Carrying a lower bound's operators from one molecule to another: the out-of-plane π electrons of acrylonitrile with its C2–C3 bond stretched to 1.65 Å

Acrylonitrile (C₃H₃N, SMILES C=CC#N, with its heavy atoms numbered from the left), with its C2–C3 bond stretched from 1.41 to 1.65 Å. Bond lengths in Å: C1–C2 1.33; C3–N 1.15. We keep 4 electrons in 4 atom-centred combinations of RHF/6-31G orbitals, and freeze the other 24. They are 1 = p(C1), 2 = p(C2), 3 = p(C3), 4 = p(N).

Let a_p and b_p remove an up and a down electron from orbital p, and E_pq = a_p†a_q + b_p†b_q. Then H = Σ h_pq E_pq + ½ Σ (pq|rs) (E_pq E_rs − δ_qr E_ps) is defined by these rounded integrals, with h_pq = h_qp and (pq|rs) = (qp|rs) = (rs|pq). Any others are set to zero. That can drop small repulsion integrals, apart from their mean field, which we add to h. With that and the rounding, this H is only a model of the active space. Energies are in millihartree.
h11 = −1038, h22 = −1198, h33 = −1235, h44 = −1181, h12 = −141, h13 = 6, h14 = −3, h23 = −82, h24 = 18, h34 = −191
(11|11) = 613, (11|22) = 331, (11|33) = 192, (11|44) = 139, (22|22) = 624, (22|33) = 290, (22|44) = 181, (33|33) = 642, (33|44) = 375, (44|44) = 753
(12|12) = 6, (23|23) = 2, (34|34) = 6
(11|12) = −12, (11|14) = 2, (11|23) = −2, (11|34) = −2, (22|12) = −13, (22|23) = −6, (22|24) = 5, (22|34) = −6, (33|12) = −3, (33|23) = −7, (33|34) = −8, (44|14) = 2, (44|23) = −7, (44|24) = 4, (44|34) = −15

E₀ is the lowest energy of this finite-basis H for 4 electrons with total spin 0. ⟨H⟩ is linear in the moments γ_pq = ⟨E_pq⟩ and Γ(pq|rs) = ⟨E_pq E_rs⟩ − δ_qr γ_ps, the spin-free one- and two-electron reduced density matrices (RDMs). As H is real, we can take the state to be real, with γ_pq = γ_qp and Γ(pq|rs) = Γ(rs|pq) = Γ(qp|sr). Minimizing ⟨H⟩ over all values of the moments that meet a chosen set of necessary conditions is a semidefinite program, and gives a lower bound (the variational 2-RDM method, or bootstrap).

Our operators are the excitations E_pq, the triplet excitations M_pq = √6 b_p†a_q, the singlet pairs S_pq = b_q a_p + b_p a_q, the triplet pairs T_pq = √6 a_q a_p, the hole pairs S† and T†, and c_p = √2 a_p and c†. The square roots only clear fractions. Averaging a state over all directions of its spin leaves γ and Γ unchanged, so we always do so, for trial states too. Then γ and Γ determine the averages of our operators' products. Normal ordering gives
⟨M_pq†M_rs⟩ = 3δ_pr γ_qs − Γ(qp|rs) − 2Γ(qs|rp)
⟨S_pq†S_rs⟩ = Γ(pr|qs) + Γ(ps|qr)
For holes, add 2δ_pq w_rs + 2δ_rs w_pq − δ_ps w_rq − δ_rq w_ps to each Γ(pq|rs), where w = δ − γ.

The N-representability conditions that we impose are:
- Sum rules, two for the number of electrons and one for the total spin: Σ γ_pp = 4, Σ_r Γ(pq|rr) = 3γ_pq and Σ_r Γ(pr|rq) = 0.
- Box bounds: 0 ≤ γ_pp ≤ 2, 0 ≤ Γ(pp|qq) ≤ 4, and any other γ is within ±1 and Γ within ±2.
- ⟨A†A⟩ ≥ 0 for each single operator A above.
- The square O†O has ⟨O†O⟩ ≥ 0 for every real combination O of the operators in a chosen basis, so that their moment matrix ⟨A†B⟩ is positive semidefinite. It has a block for each type of operator, and the constant 1 counts as type E. Complete blocks give the P (S, T), Q (S†, T†) and G (E, M) conditions.

This H is small enough to diagonalize, so we do that first. To make a trial state, we take the main kets of the exact lowest state, and optimize and round their amplitudes. This trial state, which we don't normalize, gives an upper bound. In its kets, pq creates the singlet pair a_p†b_q† + a_q†b_p†, and pp creates a_p†b_p†.
ψ = 50|12 34⟩ + 38|12 44⟩ + 35|22 34⟩ + 31|12 33⟩ + 30|11 34⟩ + 28|22 44⟩ + 21|11 44⟩ + 21|22 33⟩ + 20|11 33⟩ − 9|14 33⟩ + 8|13 44⟩ − 7|14 22⟩ − 7|24 33⟩ + 6|23 44⟩ + 5|11 24⟩ − 4|13 22⟩ + 3|11 23⟩
Its energy is U ≈ −3642.826, and its correlation energy, counted from the determinant of its most occupied natural orbitals, is 59. The orbitals hold 0.95, 1.04, 0.94 and 1.07 electrons. By the gap we mean U minus the lower bound, and by a gain or loss a rise or fall of the lower bound. We also solve with complete blocks beforehand, and use that bound and E₀ to judge our progress and decide when to stop.

We start with an empty basis. The bound is then −4693.

At each step we look for single operators or small groups that would rule out the current minimizer, and shortlist them, mainly by cheap estimates that use ψ. We try each candidate by solving again, and keep the one that raises the bound most per operator. Those that we show or work through are picked afterwards: the winner, and a sample that favours large gains and violations. Choices are made before rounding, and ties or very near ties are broken arbitrarily. Gains, losses and computed bounds follow from the rounded gaps, so a very small gain or loss shows as zero. Moments, matrix entries, weights and other diagnostics are each rounded from unrounded values, so they can disagree in the last digits, or show as zero when small. Numbers are computed in floating point unless they are called proved. Proved bounds are rounded outwards, and the windows between them come from the printed numbers, as do percentages. By the minimizer we mean the optimal moments, taken near their analytic centre if they aren't unique.

The dual solution is a certificate: it writes ⟨H⟩ as the bound plus nonnegative terms, such as weighted squares. A term's slack is its value in ψ, so the slacks add up to the gap and show where the bound, or ψ, falls short. In a tight certificate, an operator's square can therefore have a large weight only if the operator nearly annihilates ψ. A certificate's split into squares isn't unique, so squares that we quote in different places can come from different splits.

Step 1. The gap is 1050. We try 22 candidates, and show 4.
Terms with most slack, taking at most one from each block: 200(1 − γ23) has 166; 36(1 + γ24) has 35; 418(1 − γ34) has 34.
The off-diagonal moments that lower the minimizer's energy most, relative to ψ, are γ23 = 1 (0.17 in ψ; coefficient −164 in ⟨H⟩, counting every term with this moment), Γ(34|44) = 2 (0.51 in ψ; coefficient −30 in ⟨H⟩), Γ(12|22) = 2 (0.48 in ψ; coefficient −26 in ⟨H⟩) and Γ(11|12) = 2 (0.41 in ψ; coefficient −24 in ⟨H⟩).
Gains from some candidates: E11 and E33 → 52; E22 and E44 → 52; M41 and M42 → 42; S11, S12 and S22 → 106.
A larger group can help where its members can't. So when progress is slow, we may also add many of a block's operators at once, and repeatedly drop those that the certificate needs least. Of the groups along the way that are small enough for one step (never over 14) and keep over 15% of the gain that the pruning starts with, we take the one that gains most per operator. Blocks that are hardly violated or lack fewer than four operators are left out. A dash means that the operators added gain too little to be worth pruning, or that pruning left no such group.
block | lowest eigenvalue if complete | missing operators | gain from all | group left by pruning | its gain | per operator
E | −9.2 | 17 | 990 | 1, E33, E44 | 287 | 96
M | −23 | 16 | 875 | M13, M14, M31, M41 | 356 | 89
S | −14 | 10 | 477 | S11, S12, S13, S14, S22, S23, S24, S33, S34, S44 | 477 | 48
S† | −12 | 10 | 348 | S12†, S13†, S14†, S22†, S23†, S24†, S33†, S34†, S44† | 319 | 35
T | −3.7 | 6 | 281 | T12, T13, T14, T23, T24, T34 | 281 | 47
T† | −3.7 | 6 | 281 | T12†, T13†, T14†, T23†, T24†, T34† | 281 | 47
c | −1.6 | 4 | 126 | c2, c3, c4 | 96 | 32
c† | −0.56 | 4 | 6 | – | – | –
We keep the constant, E33 and E44.

In tables, O combines the new operators, and perhaps some already in the basis, so that its square has a negative average at the minimizer.

Steps 2 to 19, showing only what we keep:
step | gap | add | O | ⟨O†O⟩ | in ψ | gain
2 | 763 | E34, E43 | E33 − 0.9 E34 − 0.7 E43 | −7.1 | 0.77 | 166
3 | 597 | E12 | E44 + 0.9 E12 − 0.8 | −3.2 | 2.2 | 69
4 | 528 | E23, E32 | E32 − E33 + 0.9 E23 | −10 | 1.5 | 166
5 | 362 | E11 | E11 − 0.8 E33 + 0.7 E32 | −3.3 | 0.75 | 82
6 | 280.4 | E21 | E12 + E21 − 0.7 E34 − 0.7 E43 | −4.9 | 1.2 | 112.4
7 | 168.0 | E24 | E24 − 0.6 E21 | −1.7 | 1.2 | 43.5
8 | 124.5 | E42 | E42 + 0.7 E32 | −1.1 | 0.09 | 50.4
9 | 74.1 | E41 | E41 + 0.8 E11 − 0.8 E33 | −2.4 | 1.0 | 7.1
10 | 67.0 | M14, M33, M34, M43 | M43 + 0.8 M14 − 0.7 M34 + 0.6 M33 | −6.4 | 1.9 | 28.8
11 | 38.2 | S11†, S12†, S22† | S22† + 0.9 S11† + 0.8 S12† | −1.6 | 0.28 | 21.7
12 | 16.53 | M32 | M34 − 0.7 M33 + 0.3 M32 | −0.14 | 0.056 | 3.48
13 | 13.05 | M11 | M14 − 0.9 M32 + 0.5 M33 − 0.3 M11 | −0.19 | 3.6 | 1.46
14 | 11.59 | M21 | M21 − 0.7 M14 + 0.5 M11 | −2.0 | 0.85 | 1.67
15 | 9.92 | E31 | E24 − E31 | −0.83 | 1.0 | 1.16
16 | 8.76 | M12 | M43 − 0.8 M12 + 0.8 M34 + 0.5 M11 + 0.2 M32 | −0.088 | 0.022 | 0.79
17 | 7.97 | M22 | M12 + 0.7 M22 + 0.3 M32 | −0.044 | 0.047 | 0.58
18 | 7.39 | M23 | M22 + 0.9 M11 − 0.7 M23 − 0.4 M14 + 0.4 M32 | −0.20 | 0.24 | 2.76
19 | 4.63 | M24 | M34 + M43 + 0.8 M24 + 0.7 M14 + 0.5 M32 | −0.27 | 0.32 | 0.80

With 28 operators added, the gap is 3.83. We stop here to keep the program small. The gap misses our target of 2.608 by a factor of about 1.47, so we loosen our target for the next molecule by that factor. We try removing each operator in turn, and drop S11†, S12† and S22†, which add little. The gap is then 3.86.

The sum-of-squares certificate for the conditions that we chose, rounded to rational numbers and verified in exact arithmetic, proves E₀ ≥ −3646.69. These are some of its main squares:
weight | operator | slack
660 | E44 + 0.57 E33 + 0.24 E11 − 1.83 + … | 0.40
295 | E11 + 0.34 E21 − 0.31 E12 − 1.13 + … | 0.41
257 | E33 + 0.35 E43 − 0.32 E34 − 1 + … | 0.42
51 | M22 + 0.72 M11 + 0.39 M33 + 0.38 M43 + … | 1.24
The sum E33 + E44 counts the electrons in p(C3) and p(N) together, and that number fluctuates much less than its parts: its variance is 0.030 in ψ, against 0.32 for E44 alone.
The operator E11 − 0.9 E12 takes an electron from the antibonding combination of p(C1) and p(C2), φ1 − 0.9φ2 (where φ_p is orbital p), which holds only 0.10 electrons. So its square averages to only 0.23 in ψ, against 1.2 for E11 alone.
The operator E33 − 0.9 E34 takes an electron from the antibonding combination of p(C3) and p(N), φ3 − 0.9φ4, which holds only 0.09 electrons. So its square averages to only 0.19 in ψ, against 1.2 for E33 alone.

With the trial state, we have proved −3646.69 ≤ E₀ ≤ −3642.82, a window of 3.87, or 6.6% of ψ's correlation energy. Our earlier diagonalization gave E₀ ≈ −3643.53, so the lower bound is off by 3.16 and the upper by 0.71.

The next molecule: Thioacrolein (C₃H₄S, SMILES C=CC=S, with its heavy atoms numbered from the left), with its C1–C2 bond stretched from 1.34 to 1.90 Å. Bond lengths in Å: C2–C3 1.43; C3–S 1.63. We keep 4 electrons in 4 atom-centred combinations of RHF/6-31G* orbitals, and freeze the other 34. They are 1 = p(C1), 2 = p(C2), 3 = p(C3), 4 = p(S). We choose molecules whose active orbitals, when localized, have the same pattern of σ and π bonds, if any. We number each one's orbitals to match the last as well as we can, by their integrals and mean-field density, and carry each operator over by those numbers. H now has these integrals:
h11 = −862, h22 = −1113, h33 = −1167, h44 = −1055, h12 = −54, h13 = 6, h14 = −1, h23 = −117, h24 = 3, h34 = −110
(11|11) = 579, (11|22) = 260, (11|33) = 174, (11|44) = 117, (22|22) = 591, (22|33) = 314, (22|44) = 185, (33|33) = 625, (33|44) = 286, (44|44) = 475
(12|12) = 4, (23|23) = 5, (34|34) = 5
(11|12) = −14, (11|14) = 6, (11|24) = −2, (22|12) = −14, (22|13) = 2, (22|23) = −7, (22|24) = 5, (22|34) = −3, (33|12) = −3, (33|23) = −10, (33|24) = 3, (33|34) = −9, (44|13) = −2, (44|14) = 3, (44|23) = −3, (44|24) = 3

As before, we first diagonalize H, solve with complete blocks, and make a trial state:
ψ = 20|12 44⟩ + 18|12 34⟩ − 13|14 33⟩ + 12|22 44⟩ − 11|14 23⟩ + 11|22 34⟩ + 10|12 33⟩ + 10|13 44⟩ − 10|14 22⟩ + 7|11 34⟩ + 6|23 44⟩ + 5|11 44⟩ − 5|24 33⟩ + 4|11 33⟩ + 4|22 33⟩ + 3|11 24⟩ − 3|13 22⟩ + 2|11 23⟩
Its energy is U ≈ −3120.022, and its correlation energy, counted from the determinant of its most occupied natural orbitals, is 85. The orbitals hold 0.93, 0.99, 0.89 and 1.20 electrons, each rounded separately.

With the same 25 operators, the bound is −3145.69 and the gap is 25.67. This is what removing some of them would lose, for the last H and for this one:
operator | loss before | loss now
E11 | 60.4 | 104.4
E21 | 17.49 | 23.1
E23 | 18.97 | 38.5
E33 | 244.2 | 187.5
E43 | 14.83 | 17.7
M14 | 0.43 | 1.52
M21 | 20.60 | 12.7
M24 | 0.77 | 2.46
M33 | 25.53 | 13.0
M43 | 20.90 | 11.9

Steps 1 and 2, showing only what we keep:
step | gap | add | O | ⟨O†O⟩ | in ψ | gain
1 | 25.67 | M41 | M41 − 0.6 M11 − 0.6 M21 | −1.1 | 0.52 | 5.65
2 | 20.02 | M42 | M43 − 0.9 M42 + 0.8 M23 − 0.8 M32 + 0.6 M33 − 0.4 M22 | −0.39 | 0.32 | 2.06

If a square averages to −v at the minimizer, forcing it up to zero should raise the bound by about kv²/2, where k is its stiffness. A new operator often gains more than that, since it allows other squares too. One extra solve gives the stiffness of every square: 1/k = gᵀ(∇²Φ)⁻¹g, where g is the gradient of that average with respect to the independent moments, and Φ = −μ Σ log det is the interior-point solver's barrier, summed over the blocks and scalar inequalities, at the central path's point with μ = gap/200.

Step 3. The gap is 17.96. We try 22 candidates, and show 10.
Slack in each block or other part of the certificate, leaving out any that rounds to zero: E 10.0, M 8.0.
(a) The minimizer has γ44 = 1.259 (1.20 in ψ), γ33 = 0.91, γ34 = 0.678, Γ(33|44) = 0.98, Γ(34|43) = 0.18, Γ(34|44) = 0.476 and Γ(44|44) = 0.539. For O = S44† + 0.4 S34†,
⟨O†O⟩ = [4 − 4γ44 + 2Γ(44|44)] + 0.16[2 − γ33 − γ44 + Γ(33|44) + Γ(34|43)] + 0.8[2Γ(34|44) − 2γ34] = 0.042 + 0.159 − 0.323 = −0.122, against 0.007 in ψ.
Adding S34† and S44† would give the enlarged matrix the lowest eigenvalue −0.11, whose eigenvector's square has stiffness 590, which suggests a gain of 3.6. They gain 3.33.
(b) The minimizer has Γ(12|14) = −0.15 (−0.05 in ψ; coefficient 0 in ⟨H⟩), Γ(11|11) = 0.01 (0.07 in ψ), Γ(22|44) = 1.19 and Γ(24|42) = −0.67. For O = S11 + 0.5 S24,
⟨O†O⟩ = 2Γ(11|11) + 0.25[Γ(22|44) + Γ(24|42)] + 2Γ(12|14) = 0.020 + 0.130 − 0.300 = −0.150, against 0.13 in ψ.
Adding S11 and S24 would give eigenvalue −0.12 and stiffness 240, so we expect 1.7. They gain 0.97.
(c) The minimizer has Γ(12|13) = 0.26 (0.01 in ψ; coefficient 0 in ⟨H⟩) and Γ(13|23) = −0.16 (0.00 in ψ; coefficient 0 in ⟨H⟩). For A = M12, B = M31, C = M22 and D = M23,
⟨A†A⟩ = 3γ22 − 2Γ(11|22) − Γ(12|21) = 0.91
⟨A†B⟩ = −3Γ(12|13) = −0.77, ⟨B†B⟩ = 3γ11 − 2Γ(11|33) − Γ(13|31) = 1.45
⟨A†C⟩ = −3Γ(12|22) = −0.88, ⟨B†C⟩ = −2Γ(12|23) − Γ(13|22) = −0.58, ⟨C†C⟩ = 3γ22 − 3Γ(22|22) = 2.35
⟨A†D⟩ = −3Γ(12|32) = −0.33, ⟨B†D⟩ = −3Γ(13|23) = 0.47, ⟨C†D⟩ = 3γ23 − 3Γ(22|23) = 0.86, ⟨D†D⟩ = 3γ33 − 2Γ(22|33) − Γ(23|32) = 1.19
So O = A + 0.9B + 0.7C − 0.5D has ⟨O†O⟩ = −0.51, against 1.4 in ψ.
Adding M31 would give eigenvalue −0.46 and stiffness 0.085, so we expect 0.01. It gains 0.64.
Gains from other candidates: E13, E14 and E22 → 0.90; E14 → 0.39; M13 → 0.57; S11 and S12 → 2.33; S11, S23 and S24 → 1.03; T12, T14 and T23 → 0.18; T12, T23 and T24 → 0.10.
We keep S34† and S44†. To see why S44† and S34† go together, note that S44†|12 33⟩ = −S34†|12 34⟩. These kets have amplitudes 10 and 18 in ψ, so they cancel in S44† + 0.56 S34†. Its square averages to 0.023 in ψ, against 0.21 for S44† alone. The new certificate has S34† in the square of S44† + 0.39 S34†, with weight 48, and its cross terms with S34† supply −75 of the coefficient −220 of γ34 in ⟨H⟩.

Step 4. The gap is 14.63. We try 22 candidates, and show 10.
Terms with most slack: the square of E33 + 0.84 E44 − 0.3 E32 − 1.9 + … with weight 250 has 4.0; the square of M22 − 0.78 M21 + 0.73 M32 − 0.67 M23 + … with weight 11 has 2.7.
(a) The minimizer has Γ(12|14) = −0.154 (−0.05 in ψ; coefficient 0 in ⟨H⟩), Γ(11|11) = 0.032 (0.066 in ψ), Γ(22|44) = 1.17 and Γ(24|42) = −0.69. For O = S11 + 0.5 S24,
⟨O†O⟩ = 2Γ(11|11) + 0.25[Γ(22|44) + Γ(24|42)] + 2Γ(12|14) = 0.064 + 0.120 − 0.308 = −0.124, against 0.13 in ψ.
Adding S11 and S24 would give eigenvalue −0.10 and stiffness 200, so we expect 1.0. They gain 0.65.
(b) The minimizer has γ44 = 1.228 (1.196 in ψ) and Γ(34|34) = 0.11 (0.19 in ψ; coefficient 5 in ⟨H⟩). For A = S44†, B = S34† and C = S33†,
⟨A†A⟩ = 4 − 4γ44 + 2Γ(44|44) = 0.153
⟨A†B⟩ = −2γ34 + 2Γ(34|44) = −0.393, ⟨B†B⟩ = 2 − γ33 − γ44 + Γ(33|44) + Γ(34|43) = 1.01
⟨A†C⟩ = 2Γ(34|34) = 0.228, ⟨B†C⟩ = −2γ34 + 2Γ(33|34) = −0.82, ⟨C†C⟩ = 4 − 4γ33 + 2Γ(33|33) = 0.77
So O = A + 0.8B + 0.5C has ⟨O†O⟩ = −0.065, against 0.031 in ψ.
Adding S33† would give eigenvalue −0.036 and stiffness 1100, so we expect 0.71. It gains 1.12.
(c) The minimizer has Γ(12|13) = 0.22 (0.01 in ψ; coefficient 0 in ⟨H⟩) and Γ(12|14) = −0.15 (−0.05 in ψ; coefficient 0 in ⟨H⟩). For A = M21, B = M13 and C = M14,
⟨A†A⟩ = 3γ11 − 2Γ(11|22) − Γ(12|21) = 0.64
⟨A†B⟩ = −3Γ(12|13) = −0.67, ⟨B†B⟩ = 3γ33 − 2Γ(11|33) − Γ(13|31) = 1.58
⟨A†C⟩ = −3Γ(12|14) = 0.46, ⟨B†C⟩ = 3γ34 − 2Γ(11|34) − Γ(13|41) = 1.37, ⟨C†C⟩ = 3γ44 − 2Γ(11|44) − Γ(14|41) = 1.67
So O = A + 0.9B − 0.9C has ⟨O†O⟩ = −1.0, against 0.65 in ψ.
Adding M13 would give eigenvalue −0.58 and stiffness 0.52, so we expect 0.09. It gains 0.69.
Gains from other candidates: E13 and E14 → 1.38; M31 → 0.99; S11 and S12 → 1.05; S22† → 0.59; S24† → 0.52; T12, T14 and T23 → 0.28; T14†, T23† and T34† → 0.28.
We keep S33†, which puts a singlet pair into p(C3). The operator S33† + 1.2 S34† puts an electron into the bonding combination of p(C3) and p(S), φ3 + 1.2φ4, which already holds 1.79 electrons. So its square averages to only 0.29 in ψ, against 0.95 for S33† alone. The new certificate has S33† in the square of S44† + 0.57 S34† + 0.24 S33†, with weight 50.

Step 5. The gap is 13.51. We try 22 candidates, and show 8.
(a) The minimizer has Γ(13|23) = −0.14 (0.00 in ψ; coefficient 0 in ⟨H⟩) and γ11 = 0.89 (0.93 in ψ). For A = M21, B = M31, C = M23 and D = M24,
⟨A†A⟩ = 3γ11 − 2Γ(11|22) − Γ(12|21) = 0.61
⟨A†B⟩ = −2Γ(11|23) − Γ(12|31) = −0.86, ⟨B†B⟩ = 3γ11 − 2Γ(11|33) − Γ(13|31) = 1.53
⟨A†C⟩ = 3γ13 − Γ(12|23) − 2Γ(13|22) = −0.01, ⟨B†C⟩ = −3Γ(13|23) = 0.41, ⟨C†C⟩ = 3γ33 − 2Γ(22|33) − Γ(23|32) = 1.16
⟨A†D⟩ = 3γ14 − Γ(12|24) − 2Γ(14|22) = −0.42, ⟨B†D⟩ = −Γ(13|24) − 2Γ(14|23) = 0.02, ⟨C†D⟩ = 3γ34 − 2Γ(22|34) − Γ(23|42) = 1.08, ⟨D†D⟩ = 3γ44 − 2Γ(22|44) − Γ(24|42) = 2.07
So O = A + 0.7B − 0.6C + 0.5D has ⟨O†O⟩ = −0.30, against 0.27 in ψ.
Adding M31 would give eigenvalue −0.34 and stiffness 0.088, so we expect 0.01. It gains 1.03.
(b) The minimizer has γ44 = 1.23 (1.20 in ψ) and Γ(24|44) = −0.01 (0.03 in ψ; coefficient 6 in ⟨H⟩). For A = S24†, B = S44† and C = S33†,
⟨A†A⟩ = 2 − γ22 − γ44 + Γ(22|44) + Γ(24|42) = 0.242
⟨A†B⟩ = −2γ24 + 2Γ(24|44) = 0.074, ⟨B†B⟩ = 4 − 4γ44 + 2Γ(44|44) = 0.151
⟨A†C⟩ = 2Γ(23|43) = 0.396, ⟨B†C⟩ = 2Γ(34|34) = 0.282, ⟨C†C⟩ = 4 − 4γ33 + 2Γ(33|33) = 0.796
So O = A + B − 0.8C has ⟨O†O⟩ = −0.034, against 0.028 in ψ.
Adding S24† would give eigenvalue −0.014 and stiffness 970, so we expect 0.10. It gains 0.07.
Gains from other candidates: E13 → 0.37; M13 → 0.92; S11, S12 and S22 → 1.90; S11 and S24 → 0.38; S13† and S14† → 0.46; T13†, T14† and T34† → 0.20.
We keep M31, which moves an electron from p(C1) to p(C3) and flips its spin. The new certificate has M31 in the square of M21 + 0.45 M11 + 0.4 M43 + 0.37 M31 + 0.32 M33 + …, with weight 9.5, and its cross terms with M31 supply 6.7 of the coefficient 12 of γ13 in ⟨H⟩.

Step 6. The gap is 12.48. We try 22 candidates, and show 6.
Off the diagonal, the energy is lowered most by γ12 = 0.575 (0.569 in ψ; coefficient −108 in ⟨H⟩), Γ(33|34) = 0.304 (0.280 in ψ; coefficient −18 in ⟨H⟩) and Γ(23|23) = 0.02 (0.10 in ψ; coefficient 5 in ⟨H⟩).
add | lowest eigenvector of the enlarged matrix | eigenvalue −v | eigenvector's square in ψ | k | kv²/2 | gain
E14 | 0.6 E11 − 0.5 E33 + 0.4 E24 + 0.2 E14 + … | −0.014 | 0.022 | 1400 | 0.14 | 0.61
M13 | 0.5 M13 − 0.5 M14 + 0.5 M21 + 0.3 M41 + … | −0.33 | 0.075 | 0.037 | <0.01 | 0.86
S11, S23, S24 | 0.8 S11 + 0.5 S24 − 0.3 S23 | −0.20 | 0.030 | 60 | 1.2 | 0.69
S11, S24 | 0.9 S11 + 0.5 S24 | −0.084 | 0.11 | 200 | 0.71 | 0.41
S24† | 0.6 S24† − 0.6 S33† + 0.4 S44† − 0.2 S34† | −0.015 | 0.021 | 940 | 0.11 | 0.11
T12, T23, T24 | 0.7 T23 − 0.7 T12 − 0.2 T24 | −0.017 | 0.084 | 340 | 0.05 | 0.05
We keep M13, which moves an electron from p(C3) to p(C1) and flips its spin. Note that M14|12 44⟩ = M13|12 34⟩. These kets have amplitudes 20 and 18 in ψ, so they cancel in M14 − 1.1 M13. Its square averages to 0.46 in ψ, against 1.4 for M14 alone. The new certificate has M13 in the square of M22 − 0.79 M34 + 0.71 M11 + 0.71 M14 − 0.66 M13 + …, with weight 4.3.

Steps 7 to 9, showing only what we keep:
step | gap | add | O | ⟨O†O⟩ | in ψ | gain
7 | 11.62 | E13 | E31 + 0.7 E41 + 0.5 E13 + 0.3 E21 − 0.1 E12 | −0.063 | 0.066 | 0.73
8 | 10.89 | E14 | (no short one found with round coefficients and a sizeable violation) | – | – | 0.34
9 | 10.55 | S23† | S44† − 0.6 S33† − 0.3 S23† | −0.019 | 0.0068 | 0.19

With 10 operators added, the gap is 10.36. We stop here to keep the program small. The gap misses both our original target of 6.08 and the loosened one of 8.94. We try removing each operator in turn, and drop S23†, which adds little. The gap is then 10.55.

The sum-of-squares certificate for the conditions that we chose, rounded to rational numbers and verified in exact arithmetic, proves E₀ ≥ −3130.57. These are some of its main squares:
weight | operator | slack
318 | E33 + 0.62 E44 + 0.25 E11 − 1.94 + … | 2.8
274 | E11 + 0.32 E44 + 0.2 E21 − 1.34 + … | 1.3
118 | E44 − 0.49 E43 + 0.22 E34 − 1.05 + … | 1.3
12 | M22 − 0.76 M23 + 0.67 M11 − 0.59 M34 + … | 1.8
Note that E11|12 34⟩ = |12 34⟩. So this ket of ψ is annihilated by E11 − 1. Its square averages to 0.14 in ψ, against 1.0 for E11 alone.

With the trial state, we have proved −3130.57 ≤ E₀ ≤ −3120.02, a window of 10.55, or 12% of ψ's correlation energy. Our earlier diagonalization gave E₀ ≈ −3121.07, so the lower bound is off by 9.50 and the upper by 1.05.

Here is a summary, with the gap that each H has if we give it the final basis, or complete blocks:
molecule | gap at first | added | dropped | kept | gap then | with the final basis | with complete blocks
1 | 1050 | 28 | 3 | 25 | 3.86 | 3.11 | 1.365
2 | 25.67 | 10 | 1 | 34 | 10.55 | 10.55 | 3.59